Boundary terms in a cluster bound for the ionic t–V model on a chain with four-rings and four sites per cell at n = 5/8

Spinless fermions move on an infinite one-dimensional lattice with sites A, B, C and D in each cell. Each cell's bonds, with the far end's cell offset in brackets, are of four types:
  α: A–D
  β: B–C, C–B(1)
  γ: B–D
  δ: B–D(1), D–B(1)
Coordination numbers are 1 for A, 5 for B, 2 for C, and 4 for D.

  H = Σ_bonds [−t T_ij + V n_i n_j] + Σ_sites ε n_i,

with T_ij = c†_i c_j + h.c. and n_i = c†_i c_i. Here t = 1 and V = 2; ε = 2 on A and B; ε = −2 on C and D. There are n = 5/8 fermions per site, or 5/2 per cell, and e is the ground-state energy per site.

Take the cluster A0 B0 C0 D0 B1 D1, with sites numbered 1 to 6 in that order. Sites are named by position, so B1 is site B of cell 1. Which equalities between the means of equivalent operators raise its lower bound on e most, starting from equal weights?

Bounds are rounded outwards (lower ones down, upper ones up). Gaps and percentages come from the printed numbers.

Averaging a ground state over the lattice's symmetries keeps its energy and gives equivalent terms equal means. So if a cluster operator h has the same total coefficient, for each type of term, as one cell of H − μ Σ n_i, then 4e − 2.5μ = ⟨h⟩, which is at least the lowest level λ of h over all sectors of particle number. Each bound has its own best μ, and a cluster's means refer to a mixture of the lowest states of h with the right density. The cluster has the bonds α 14, β 23 35, γ 24 56, δ 26 45. Equal weights give
  h = −(T_14 + T_23 + T_26 + T_35 + T_45) − 0.5(T_24 + T_56) + 2(n_1 n_4 + n_2 n_3 + n_2 n_6 + n_3 n_5 + n_4 n_5) + (n_2 n_4 + n_5 n_6) + 2 n_1 + (n_2 + n_5) − 2 n_3 − (n_4 + n_6) − μ[(n_1 + n_3) + 0.5(n_2 + n_4 + n_5 + n_6)],
and e ≥ −0.7639 at μ ≈ 4.52. The largest sector has 20 states. Some of the means that should agree are (uncertified)
  n_4 0.775, n_6 0.959;
  n_2 n_4 0.035, n_5 n_6 0.058.

Upper bounds come from trial states. Uncorrelated sites, filled at random so as to minimize just the on-site terms, have energy 0. A Hartree–Fock state with about equal densities on equivalent sites gives e ≤ −0.6351. Matrix-product states of bond dimension 16 and 40 give e ≤ −0.6358 and −0.6359. A gap is the distance from a lower bound to −0.6359, relative to the energy 0.6359 gained over the uncorrelated sites.

If operators F and G are equivalent in the lattice, a multiple of F − G may be added to h, and the best one forces ⟨F⟩ = ⟨G⟩. For the five types of operator whose means disagree most, among simple ones on up to three orbitals, imposing just the most violated relation gives
  n_6 − n_4, with mean 0.184: e ≥ −0.7281;
  n_3 n_6 − n_3 n_4, with mean 0.178: e ≥ −0.7289;
  n_6 T_45 − n_4 T_26, with mean 0.071: e ≥ −0.7628;
  n_6 T_35 − n_4 T_23, with mean 0.045: e ≥ −0.7632;
  n_6 T_23 − n_4 T_35, with mean 0.045: e ≥ −0.7633.
Each step below makes such trials and keeps the best, reoptimizing all coefficients. An arrow is a translation, and ~ another symmetry.
step | F | G | their sites | ⟨F⟩, ⟨G⟩ before | both after | lower bound | its rise as a share of the starting gap
1 | n_6 | n_4 | D1 → D0 | 0.959, 0.775 | 0.920 | −0.7281 | 28%
2 | n_3 T_26 | n_3 T_45 | C0 B0 D1 ~ C0 D0 B1 | 0.500, 0.300 | 0.378 | −0.7148 | 10%
3 | n_3 T_56 | n_3 T_24 | C0 B1 D1 ~ C0 B0 D0 | 0.221, 0.096 | 0.140 | −0.7120 | 2.2%
4 | n_2 T_35 | n_5 T_23 | B0 C0 B1 ~ B1 B0 C0 | 0.006, 0.003 | 0.004 | −0.7119 | 0.1%

Steps 2, 3 and 4 bring in operators that h did not contain. Rounded to three decimals, the final certificate, at μ = 4.146, adds to h
  2.795(n_6 − n_4) + 0.489(n_3 T_26 − n_3 T_45) + 0.179(n_3 T_56 − n_3 T_24) + 0.107(n_2 T_35 − n_5 T_23).
With 0, 1, 2, … fermions the lowest levels are about 0.00, −6.70, −12.89, −13.212, −13.213, −9.40, −4.58. The proved minimum gives e ≥ [−13.2126 + 4.146 × 2.5]/4 = −0.7119.

Optimizing the weights of H's terms imposes 8 relations and gives −0.7113. Whole families add to that:
family | more relations | lower bound | share of that gap closed
+ n_k T_ij | 14 | −0.7112 | 0.1%
+ the families on up to two orbitals together | 2 | −0.7113 | 0%
+ the families on up to three orbitals together | 20 | −0.7112 | 0.1%
The single family's largest mismatch at the optimized weights is n_6 T_34 −0.053 against n_4 T_36 −0.057.
The families T_ij, n_i n_j and n_k n_i n_j, with six relations in all, gain next to nothing alone and have no row. The last row took <0.1 s from a warm start, and the four chosen relations reach 99% of its gain over their starting point.

The gap 0.0753 of the best bound splits among the terms of H by the difference of their uncertified means:
term | coefficient per site | mean in the bound | in the best trial state | part of the gap
n_i on A | 0.5 | 0.541 | 0.529 | −0.006
n_i on B | 0.5 | 0.059 | 0.035 | −0.012
n_i on C | −0.5 | 0.976 | 0.988 | −0.006
n_i on D | −0.5 | 0.924 | 0.948 | −0.012
T_ij on α bonds | −0.25 | 0.239 | 0.240 | −0.0003
n_i n_j on α bonds | 0.5 | 0.481 | 0.485 | 0.002
T_ij on β bonds | −0.5 | 0.209 | 0.153 | 0.028
n_i n_j on β bonds | 1 | 0.047 | 0.029 | −0.018
T_ij on γ bonds | −0.25 | 0.140 | 0.166 | −0.007
n_i n_j on γ bonds | 0.5 | 0.049 | 0.026 | −0.012
T_ij on δ bonds | −0.5 | 0.383 | 0.166 | 0.109
n_i n_j on δ bonds | 1 | 0.017 | 0.026 | 0.009

Result: −0.7112 ≤ e ≤ −0.6359, a gap of 12%. The lower bound comes from adding the family n_k T_ij, by a separate certificate that is not shown.